Completing the square for H₈⁷⁺ as a square with spokes

Nuclei 1–4 (charge 1) are at height z = 0, 0.56 from the z axis, at azimuths 0°, 90°, 180° and 270°; nuclei 5–8 (charge 1) are at height z = 0, 1.04 from the z axis, at azimuths 0°, 90°, 180° and 270°. They are held fixed. An electron in ℝ³, at distances r₁, …, r₈ from them, has H = −½Δ − 1/r₁ − … − 1/r₈ in atomic units. We bound its ground energy E from below by an inequality that holds point by point.

Bounds are rounded outwards (lower ones down, upper ones up), and the proved floor on W also leaves a small margin. Gaps, and the percentages of them closed, come from the printed numbers.

For any real vector field F, ‖∇ψ + Fψ‖² ≥ 0 shows that E is at least the infimum of W = V + ½div F − ½|F|², V being H's potential. With unit vectors uᵢ pointing away from the nuclei, div uᵢ = 2/rᵢ. So F = u₁ + u₂ + u₃ + u₄ + u₅ + u₆ + u₇ + u₈ cancels V exactly, but reaches |F| = 8 far away and proves only E ≥ −32.

The point group D₄h makes the sites within {1–4} and {5–8} equivalent. The distances are
site | to 1 | to 2 | to 3 | to 4 | to 5 | to 6 | to 7 | to 8
1 | 0 | 0.792 | 1.12 | 0.792 | 0.48 | 1.18 | 1.6 | 1.18
5 | 0.48 | 1.18 | 1.6 | 1.18 | 0 | 1.47 | 2.08 | 1.47

Keep those cusps but let F = Σ fᵢuᵢ weaken with tᵢ = rᵢ/(rᵢ + 1). Then V + ½div F = Σ [(fᵢ − Zᵢ)/rᵢ + ½uᵢ·∇fᵢ], Zᵢ being the charges. Tuning the coefficients, and then searching among round ones nearby, gives
f₁ = 1 − 2.5t₁ − 0.5t₁² + 2t₁(t₂+t₄) + 0.5t₁(t₆+t₈),
f₅ = 1 − t₅ − 3.5t₅² − 0.5t₅t₁ + 0.5t₅(t₂+t₄) − 1.5t₅t₃ + 1.5t₅(t₆+t₈) − 0.5t₅t₇,
and the others by symmetry. Far away every t is 1, so Σ fᵢ = 4×3 + 4×(−2) = 4 and W = −8. At some nearer points, in floating point, with W from the two rounded columns before it:
point | all tᵢ | all fᵢ | V + ½div F | ½F² | W
centroid | 0.36 0.36 0.36 0.36 0.51 0.51 0.51 0.51 | 0.74 0.74 0.74 0.74 0.05 0.05 0.05 0.05 | −7.510 | 0.000 | −7.510
midway 1–5 | 0.19 0.49 0.58 0.49 0.19 0.57 0.65 0.57 | 0.99 0.61 0.86 0.61 0.85 −0.48 −0.13 −0.48 | −5.687 | 0.819 | −6.506
midway 1–2 | 0.28 0.28 0.47 0.47 0.45 0.45 0.57 0.57 | 0.82 0.82 0.66 0.66 0.20 0.20 −0.14 −0.14 | −7.263 | 0.308 | −7.571
midway 1–6 | 0.37 0.22 0.50 0.53 0.48 0.37 0.59 0.61 | 0.74 0.92 0.62 0.74 0.02 0.45 −0.32 −0.16 | −6.645 | 1.073 | −7.718
midway 5–6 | 0.34 0.34 0.55 0.55 0.42 0.42 0.62 0.62 | 0.87 0.87 0.74 0.74 0.25 0.25 −0.34 −0.34 | −5.957 | 1.840 | −7.797
At a nucleus W stays finite, but can depend on the direction of approach: −7.82 ± 0.23 at 1 and −6.18 ± 1.20 at 5. The lowest value that a search finds is −8.079, at the distances 1.1, 0.87, 0.46, 0.87, 1.6, 1.2, 0.72, 1.2 from the nuclei. Points prove nothing between them, so interval arithmetic covers space, up to symmetry, with about 50000 boxes, and proves W ≥ −8.09 in all of them and beyond. Hence E ≥ −8.09.

W is concave in the coefficients, so tuning them is a convex problem. The proved floors below come from unrounded coefficients, tuned with a penalty on their size and a margin far away to spare boxes; the last column is the optimum without those, on sample points and uncertified. If ten million boxes give no proof, the penalty is raised, and the table counts only the last try. Gaps are measured from the top of −7.7788 ≤ E ≤ −7.7776, which 19 Sturmian shells give in 1.9 s.
terms in fᵢ | coefficients | E ≥ | gap/(−E) | boxes | time | optimum
tᵢ | 2 | −9.27 | 19% | 8000 | 0.4 s | −9.24
up to tᵢ² | 4 | −8.73 | 12% | 6000 | 0.2 s | −8.71
up to tᵢ⁴ | 8 | −8.29 | 6.6% | 20000 | 0.3 s | −8.26
up to tᵢ², tᵢtⱼ | 14 | −7.9 | 1.6% | 800000 | 5.9 s | −7.87
up to tᵢ³, tᵢtⱼ | 16 | −7.814 | 0.47% | 9000000 | 57 s | −7.808
up to tᵢ⁴, tᵢtⱼ, tᵢ²tⱼ, tᵢtⱼ² | 38 | −7.814 | 0.47% | 5000000 | 31 s | −7.782
Row 6's own tuning proved only −7.815, so it shows the floor of an earlier field in its family.

From the optimum −8.71, two more powers of tᵢ close 48% of the gap, and the products tᵢtⱼ instead close 90%. Leaving out one product and its symmetric partners widens the fourth row's optimal gap by under a fifth for t₁t₂ (0.792 apart), t₁t₃ (1.12 apart), t₁t₅ (0.48 apart), t₁t₆ (1.18 apart), t₁t₇ (1.6 apart), t₅t₆ (1.47 apart) or t₅t₇ (2.08 apart).